Order of two Bloch levels at Γ in a square lattice with plane group p4gm

A particle in the infinite continuum has H = −∇² + V, with

V = C₁ − 0.5 C₂ − 0.3 C₃
C₁ = cos x cos y
C₂ = sin 2x sin y − sin x sin 2y
C₃ = cos 3x cos y + cos x cos 3y

Lengths are in units of a/2π and energies of (2πħ/a)²/2m, for a square of side a. Reciprocal vectors G = (h, j) have integer entries, and |G|² = h² + j².

At Bloch vector k = (0, 0), sector A is odd under (x, y) → (−x + π, y + π) and (−y + π, −x + π). Sector B is even under (x + π, −y + π), and odd under (−x + π, y + π). Bound their lowest levels, E_A and E_B, and Δ = E_B − E_A.

Bounds are rounded outwards (lower ones down, upper ones up). Percentages, and bounds on Δ for this V, come from the printed numbers.

Term by term V ≥ −(1×1 + 0.5×2 + 0.3×2) = −2.6, and subdividing the cell proves V ≥ v = −1.52.

Sector A has symmetrized waves of kinetic energy 1, 5, 9, …, of which ten are needed.

function | kinetic energy t | mean square
f₁ = cos x + cos y | 1 | 1
f₂ = cos 2x cos y + cos x cos 2y | 5 | 1/2
f₃ = cos 3x + cos 3y | 9 | 1
f₄ = sin 3x sin y − sin x sin 3y | 10 | 1/2
f₅ = cos 3x cos 2y + cos 2x cos 3y | 13 | 1/2
f₆ = cos 4x cos y + cos x cos 4y | 17 | 1/2
f₇ = sin 4x sin 2y − sin 2x sin 4y | 20 | 1/2
f₈ = cos 5x + cos 5y | 25 | 1
f₉ = cos 4x cos 3y + cos 3x cos 4y | 25 | 1/2
f₁₀ = cos 5x cos 2y + cos 2x cos 5y | 29 | 1/2

C₁f₁ = (1/2) f₁ + (1/2) f₂
C₂f₁ = (1/2) f₄
C₃f₁ = (1/2) f₂ + (1/2) f₃ + (1/2) f₅ + (1/2) f₆
Vf₁ = 0.5 f₁ + 0.35 f₂ − 0.15 f₃ − 0.25 f₄ − 0.15 f₅ − 0.15 f₆
C₁f₂ = (1/4) f₁ + (1/4) f₂ + (1/4) f₃ + (1/4) f₅
C₂f₂ = −(1/2) f₄ + (1/4) f₇
C₃f₂ = (1/4) f₁ + (1/2) f₂ + (1/4) f₅ + (1/4) f₆ + (1/4) f₈ + (1/4) f₉ + (1/4) f₁₀
Vf₂ = 0.175 f₁ + 0.1 f₂ + 0.25 f₃ + 0.25 f₄ + 0.175 f₅ − 0.075 f₆ − 0.125 f₇ − 0.075 f₈ − 0.075 f₉ − 0.075 f₁₀

So f₁ has energy θ = 1 + 0.5 = 1.5, and squared couplings (after normalization) w₂ = 0.35²/2 = 0.06125, w₃ = 0.15² = 0.0225, w₄ = 0.25²/2 = 0.03125, w₅ = 0.15²/2 = 0.01125 and w₆ = 0.15²/2 = 0.01125. Orthogonal to f₁ and f₂, H ≥ t + v ≥ 9 − 1.52 = 7.48. So E = 1.4704 is a lower bound if the Schur complement of H − E on f₁ and f₂ is nonnegative. Each other function lowers that by at most the product of its couplings over t + v − E, which leaves [[a, b], [b, c]], with
a = 0.0296 − 0.0225/6.0096 − 0.03125/7.0096 − 0.01125/10.0096 − 0.01125/14.0096 ≥ 0.01947
c = 1.8148 − 0.0625/6.0096 − 0.03125/7.0096 − 0.0153125/10.0096 − 0.0028125/14.0096 − 0.0078125/17.0096 − 0.0084375/22.0096 − 0.0028125/26.0096 ≥ 1.79726
|b| = |0.175 + 0.0375/6.0096 + 0.03125/7.0096 + 0.013125/10.0096 − 0.005625/14.0096| ≤ 0.18661
As a > 0 and ac ≥ b², E_A ≥ 1.4704. From above, f₁ + u f₂ has energy (1.5 + 0.35 u + 2.55 u²)/(1 + 0.5 u²), and u = −0.097 gives E_A ≤ 1.4831.

Sector B starts at t = 1, 2, 4, …, of which 18 are needed.

function | t | mean square
g₁ = sin y | 1 | 1/2
g₂ = sin x cos y | 2 | 1/4
g₃ = sin 2x | 4 | 1/2
g₄ = cos 2x sin y | 5 | 1/4
g₅ = cos x sin 2y | 5 | 1/4
g₆ = sin 2x cos 2y | 8 | 1/4
g₇ = sin 3y | 9 | 1/2
g₈ = sin 3x cos y | 10 | 1/4
g₉ = sin x cos 3y | 10 | 1/4
g₁₀ = cos 3x sin 2y | 13 | 1/4
g₁₁ = cos 2x sin 3y | 13 | 1/4
g₁₂ = cos 4x sin y | 17 | 1/4
g₁₃ = cos x sin 4y | 17 | 1/4
g₁₄ = sin 3x cos 3y | 18 | 1/4
g₁₅ = sin 2x cos 4y | 20 | 1/4
g₁₆ = cos 4x sin 3y | 25 | 1/4
g₁₇ = sin 5y | 25 | 1/2
g₁₈ = cos 2x sin 5y | 29 | 1/4

C₁g₁ = (1/2) g₅
C₂g₁ = −(1/2) g₂ + (1/2) g₃ − (1/2) g₆ + (1/2) g₉
C₃g₁ = −(1/2) g₅ + (1/2) g₁₀ + (1/2) g₁₃
Vg₁ = 0.25 g₂ − 0.25 g₃ + 0.65 g₅ + 0.25 g₆ − 0.25 g₉ − 0.15 g₁₀ − 0.15 g₁₃
C₁g₅ = (1/4) g₁ + (1/4) g₄ + (1/4) g₇ + (1/4) g₁₁
C₂g₅ = (1/4) g₂ − (1/4) g₃ + (1/4) g₈ − (1/4) g₉ − (1/4) g₁₄ + (1/4) g₁₅
C₃g₅ = −(1/4) g₁ + (1/4) g₁₁ + (1/4) g₁₂ + (1/4) g₁₆ + (1/4) g₁₇ + (1/4) g₁₈
Vg₅ = 0.325 g₁ − 0.125 g₂ + 0.125 g₃ + 0.25 g₄ + 0.25 g₇ − 0.125 g₈ + 0.125 g₉ + 0.175 g₁₁ − 0.075 g₁₂ + 0.125 g₁₄ − 0.125 g₁₅ − 0.075 g₁₆ − 0.075 g₁₇ − 0.075 g₁₈

Here θ = 1, and w₂ = 0.25²/2 = 0.03125, w₃ = 0.25² = 0.0625, w₅ = 0.65²/2 = 0.21125, w₆ = 0.25²/2 = 0.03125, w₉ = 0.25²/2 = 0.03125, w₁₀ = 0.15²/2 = 0.01125 and w₁₃ = 0.15²/2 = 0.01125. Keeping g₁ and g₅, with E = 0.404 below 2 − 1.52:
a = 0.596 − 0.03125/0.076 − 0.0625/2.076 − 0.03125/6.076 − 0.03125/8.076 − 0.01125/11.076 − 0.01125/15.076 ≥ 0.1439
c = 2.298 − 0.0078125/0.076 − 0.015625/2.076 − 0.03125/3.076 − 0.0625/7.076 − 0.015625/8.076 − 0.0153125/11.076 − 0.0028125/15.076 − 0.0078125/16.076 − 0.0078125/18.076 − 0.0084375/23.076 − 0.0028125/27.076 ≥ 2.1637
|b| = |0.325 + 0.015625/0.076 + 0.03125/2.076 + 0.015625/8.076| ≤ 0.5476
As a > 0 and ac ≥ b², E_B ≥ 0.404. From above, g₁ + u g₅ has energy (1 + 0.65 u + 2.5 u²)/(1 + 0.5 u²), and u = −0.16 gives E_B ≤ 0.948.

So far −1.0791 ≤ Δ ≤ −0.5224, which already puts B lower. Now let P project on a sector's n functions of least kinetic energy, listed above or not. Ritz's upper bound ignores the rest. Schur's lower bound keeps the couplings to them, but lowers V to −1.52 among them. Aronszajn's lowers W = V + 1.52 ≥ 0 to WP(PWP)⁻¹PW, and also bounds the second level, which Temple's inequality needs.

sector | n | Ritz (upper) | Schur | Aronszajn | Temple | (upper − best lower)/splitting | time
A | 1 | 1.500 | 1.459 | 1.460 | 1.432 | 6.6% | 3 ms
A | 3 | 1.4791 | 1.4715 | 1.4716 | 1.4620 | 1.2% | 3 ms
A | 7 | 1.472728 | 1.472714 | 1.472714 | 1.472643 | 0.0023% | 2 ms
A | 16 | 1.47271480 | 1.47271478 | 1.47271478 | 1.47271462 | 3.3×10⁻⁶% | 3 ms
B | 1 | 1.00 | 0.41 | 0.43 | no bound | 94% | 3 ms
B | 3 | 0.934 | 0.831 | 0.840 | 0.598 | 15% | 3 ms
B | 7 | 0.8722 | 0.8632 | 0.8635 | 0.7955 | 1.4% | 3 ms
B | 17 | 0.864422 | 0.864388 | 0.864388 | 0.863694 | 0.0056% | 3 ms
B | 40 | 0.86439037 | 0.86439035 | 0.86439035 | 0.86438989 | 3.3×10⁻⁶% | 5 ms

Hence −0.60832445 ≤ Δ ≤ −0.60832441, and B is lower. Among all the levels at this k (uncertified), E_A is band 5 and E_B is shared by bands 3 and 4.

First-order perturbation theory gives Δ = −0.5. Second order gives 1.5 − 0.06125/4 − 0.0225/8 − 0.03125/9 − 0.01125/12 − 0.01125/16 ≈ 1.4768 for A, which is provably too high, by about 0.67% of |Δ|. For B it gives 1 − 0.03125/1 − 0.0625/3 − 0.21125/4 − 0.03125/7 − 0.03125/9 − 0.01125/12 − 0.01125/16 ≈ 0.8855, which is provably too high, by about 3.5% of |Δ|.

By Hellmann–Feynman, ⟨C⟩ is a level's slope in that term's amplitude. Every term has mean 0 in g₁. The means in the converged states are uncertified, and the last column is proved.

term | mean in f₁ | in state A | in state B | Δ without the term
C₁ | 1/2 | 0.45 | −0.10 | [−0.0585, −0.0584]
C₂ | 0 | 0.02 | 0.31 | [−0.532, −0.531]
C₃ | 0 | −0.01 | 0.12 | [−0.568, −0.567]